Casimir bounds for spins 1/2 and 2 on a polyhedron of 6 triangles and 3 quadrilaterals

Sites 1, 3, 5, 7 have spin s = 2; sites 2, 4, 6, 8 have spin s = 1/2. H = Σ J Sᵢ·Sⱼ over 15 bonds:
J = 1 on 1–2, 1–4, 1–6, 2–3, 2–7, 3–4, 3–8, 4–5, 5–6, 5–8, 6–7, 7–8
J = −1 on 4–6, 4–8, 6–8
Bound E₀, the lowest of its 10,000 energies, by splitting H into solvable pieces.

Bounds are rounded outwards (lower ones down, upper ones up). Gaps, the slack and its shares come from the printed numbers.

If H is a sum of pieces, E₀ is at least the sum of their lowest eigenvalues. S(A) sums the spins on the sites A, so S(A)² = Σ s(s+1) + 2Σ Sᵢ·Sⱼ. Two such spins of sizes a and b, coupled to c (written a ⊗ b → c), have S(A)·S(B) = [c(c+1) − a(a+1) − b(b+1)]/2. Images are under the 6 symmetries generated by (3 7)(4 6) and (1 3)(6 8).

Minimizing each bond, E₀ ≥ −12×(1/2)×(2 + 1) − 3×(1/2)×(1/2) = −18.75. That would need S₂·S(1,3,7) = −3×1.5 = −4.5, below its minimum −3.5.

A star is a site with some of its neighbours. A linear program shares the couplings among stars:
  S₂·S(1,3,7) ≥ −(1/2)×(6 + 1) = −3.5
  S₄·S(1,3,5) ≥ −(1/2)×(6 + 1) = −3.5; likewise S₆·S(1,5,7) and S₈·S(3,5,7)
  −S₄·S₆ ≥ −(1/2)×(1/2) = −0.25; likewise S₄·S₈ and S₆·S₈
So E₀ ≥ −3.5 − 3×3.5 − 3×0.25 = −14.75. Triangles and tetrahedra such as S(4,5,6,8)² gain nothing. Bicliques such as S(4,6)·S(1,5,8) gain nothing.

Any state's mean energy bounds E₀ from above. A collinear state with 2, 4, 6, 8 down satisfies every bond and gives −12×1 − 3×0.25 = −12.75. In a coupled state Sᵢ acts as gᵢS(A) (projection theorem), with g = 1 at first. Joining A to B adds the energy K times the product S(A)·S(B), where K = Σ J gᵢgⱼ over the bonds between them:
  Align S(1,3,7) to 6: g = 1/3.
  Align S(4,6,8) to 3/2: g = 1/3, inner bonds −3×1×0.25 = −0.75.
  S(1,3,7) with S₂, 6 ⊗ 1/2 → 11/2: product (35.75 − 42 − 0.75)/2 = −3.5, K = 3×1×(1/3) = 1, energy −3.5; g scales by (42 − 3.5)/35.75 = 14/13 and −1/13.
  S(1,2,3,7) with S₅, 11/2 ⊗ 2 → 15/2: product (63.75 − 35.75 − 6)/2 = 11, K = 0, energy 0; g scales by (35.75 + 11)/63.75 = 11/15 and 4/15.
  S(1,2,3,5,7) with S(4,6,8), 15/2 ⊗ 3/2 → 6: product (42 − 63.75 − 3.75)/2 = −12.75, K = 6×1×(154/585)×(1/3) + 3×1×(4/15)×(1/3) = 464/585, energy −1972/195.
So E₀ ≤ −0.75 − 3.5 − 1972/195 < −14.362, with S = 6.

method | certified E₀ | relative gap to −14.6251
15 bonds | ≥ −18.750 | 28%
+ 98 stars | ≥ −14.750 | 0.85%
+ 8 triangles and tetrahedra | ≥ −14.750 | 0.85%
+ 15 bicliques | ≥ −14.750 | 0.85%
+ mixtures of S(A)², S(B)², S(A)·S(B) (<0.1 s) | ≥ −14.750 | 0.85%
SDP, ⟨O†O⟩ ≥ 0 for O linear in the spins (9 moments, <0.1 s) | ≥ −27.706 | 89%
SDP, O quadratic (74 moments, <0.1 s) | ≥ −14.6330 | 0.054%
collinear | ≤ −12.750 | 13%
coupled | ≤ −14.362 | 1.8%
diagonalization (blocks ≤ 248, <0.1 s) | −14.6252 to −14.6251 | 0

Uncertified ⟨Sᵢ·Sⱼ⟩, averaged over images, in the ground state (coupled state in brackets): −1.16 (−1.17) on 1–2, −1.15 (−1.12) on 1–4, −1.17 (−1.13) on 4–5, 0.24 (0.25) on 4–6. The last split's slack, −14.6251 + 14.75 = 0.1249, divides among its pieces by how far their means in that state (from unrounded correlations) exceed their minima:
piece | mean | minimum | share with images
S₄·S(1,3,5) | −3.4757 | −3.5 | 58%
−S₄·S₆ | −0.238 | −0.25 | 29%
S₂·S(1,3,7) | −3.4843 | −3.5 | 13%

Diagonalization finds S = 6 for the ground state. It puts other total spins, led by 5, above −13.248, so at least 1.3771 higher.